Bounds on BHeH⁶⁺ (line, R = 1.5 bohr) carried over from other molecules

Two electrons move in the continuum around fixed nuclei: B, He and H lie on a line in that order, with spacing R, where R = 1.5. In atomic units Ĥ = h₁ + h₂ + 1/r₁₂, with h = −∇²/2 − 5/r_B − 2/r_He − 1/r_H. Energies omit the nuclear repulsion, 2/1.5 + 10/1.5 + 5/3 ≈ 9.667. The point group is C∞v, of whose rotations about the z axis only multiples of 45° are used to sort the states. How well do certified results for other charges and sizes bound the energy E of its lowest singlet and triplet, with no new integral?

Bounds are rounded outwards (lower ones down, upper ones up), with L/κ and its weighted sum rounded down. Percentages come from the printed numbers.

Let another molecule have the certified lower bound L, and fit on some of these centres when enlarged κ times. Scaling gives κT − ΣZ/r + 1/r₁₂ ≥ L/κ with its charges Z, where T is the kinetic energy. From a library of solved molecules of comparable charge and size, a linear program picks some, with weights w that use no more repulsion than Ĥ has (Σw ≤ 1), and leave a share t = 1 − Σwκ ≥ 0 of T. If charges totalling z are still missing, they and tT are bounded like a hydrogenic atom, which costs z²/t for singlets and 5z²/(8t) for triplets. Then E is at least Σ wL/κ less that cost. Each row names a molecule, its charges and the centres that it is put on, and κ is the first two centres' distance here over that in the molecule (rounded up if irrational).

singlets of diatomics | L | κ | Z at B | Z at He | Z at H | L/κ | w
BeLi⁵⁺ (4, 3) on B, He | −16.677 | 1.5/2 = 0.75 | 4 | 3 | 0 | −22.236 | 4/11
BH⁴⁺ (5, 1) on B, H | −22.698 | 3/3 = 1 | 5 | 0 | 1 | −22.698 | 2/11
BLi⁶⁺ (5, 3) on B, H | −24.434 | 3/2.5 = 1.2 | 5 | 0 | 3 | −20.362 | 3/11
NB¹⁰⁺ (7, 5) on B, He | −52.809 | 1.5/1.25 = 1.2 | 7 | 5 | 0 | −44.008 | 2/11
weighted sum |  | 1 | 5 | 2 | 1 | −25.7675 | 1

No charge is missing, so E ≥ −25.7675.

singlets of up to three centres | L | κ | Z at B | Z at He | Z at H | L/κ | w
BHe₂⁷⁺ (5, 2, 2) on B, He, H | −26.045 | 1.5/1.5 = 1 | 5 | 2 | 2 | −26.045 | 0.4
BH⁴⁺ (5, 1) on B, H | −22.698 | 3/3 = 1 | 5 | 0 | 1 | −22.698 | 0.2
BLi⁶⁺ (5, 3) on B, He | −26.053 | 1.5/1.5 = 1 | 5 | 3 | 0 | −26.053 | 0.4
weighted sum |  | 1 | 5 | 2 | 1 | −25.3788 | 1

No charge is missing, so E ≥ −25.3788. From above, the library's best singlet trial function for this shape, that of BLiH⁷⁺ (5, 1, 3) on B, He, H, with κ = 1, has T ≤ 22.011, 1/r₁₂ ≤ 2.813 and Σ1/r ≥ 9.369 at B, 1.341 at He and 0.668 at H, so E ≤ 22.011 + (2.813 − 5·9.369 − 2·1.341 − 0.668) ≤ −25.371.

triplets of diatomics | L | κ | Z at B | Z at He | Z at H | L/κ | w
LiHe³⁺ (3, 2) on B, He | −8.111 | 1.5/2.5 = 0.6 | 3 | 2 | 0 | −13.519 | 1/3
BLi⁶⁺ (5, 3) on B, H | −19.815 | 3/2.5 = 1.2 | 5 | 0 | 3 | −16.513 | 1/3
NBe⁹⁺ (7, 4) on B, He | −40.643 | 1.5/1.25 = 1.2 | 7 | 4 | 0 | −33.870 | 1/3
weighted sum |  | 1 | 5 | 2 | 1 | −21.3007 | 1

No charge is missing, so E ≥ −21.3007.

triplets of up to three centres | L | κ | Z at B | Z at He | Z at H | L/κ | w
BHe₂⁷⁺ (5, 2, 2) on B, He, H | −20.506 | 1.5/1.5 = 1 | 5 | 2 | 2 | −20.506 | 0.5
BeHe⁴⁺ (4, 2) on B, He | −12.552 | 1.5/2 = 0.75 | 4 | 2 | 0 | −16.736 | 2/9
BHe⁵⁺ (5, 2) on B, He | −19.284 | 1.5/1.25 = 1.2 | 5 | 2 | 0 | −16.070 | 7/54
CH⁵⁺ (6, 1) on B, He | −23.370 | 1.5/1.25 = 1.2 | 6 | 1 | 0 | −19.475 | 2/27
NLi⁸⁺ (7, 3) on B, He | −36.547 | 1.5/1.25 = 1.2 | 7 | 3 | 0 | −30.456 | 2/27
weighted sum |  | 1 | 5 | 2 | 1 | −19.7539 | 1

No charge is missing, so E ≥ −19.7539. From above, the library's best triplet trial function for this shape, that of BHe₂⁷⁺ (5, 2, 2) on B, He, H, with κ = 1, has T ≤ 14.976, 1/r₁₂ ≤ 0.714 and Σ1/r ≥ 5.748 at B, 2.711 at He and 1.015 at H, so E ≤ 14.976 + (0.714 − 5·5.748 − 2·2.711 − 1.015) ≤ −19.487.

Solving this system directly shows the losses. In brackets is each bound's distance from the direct upper bound, relative to the ionization energy (the ion's ground energy, from a separate trial function, less this level's upper bound: −14.170 + 25.375 = 11.205 for ¹Σ⁺, −14.170 + 19.542 = 5.372 for ³Σ⁺):

spin | direct enclosure | direct, without electron repulsion | carried lower bounds | carried upper bound
singlet | [−25.3757085, −25.3756925] | −28.356 (27%) | −25.7675 (3.5%), −25.3788 (0.028%) | −25.371 (0.042%)
triplet | [−19.542681, −19.542513] | −20.350 (15%) | −21.3007 (33%), −19.7539 (3.9%) | −19.487 (1.0%)

The carried bounds alone put the triplet at least 5.6171 above the singlet.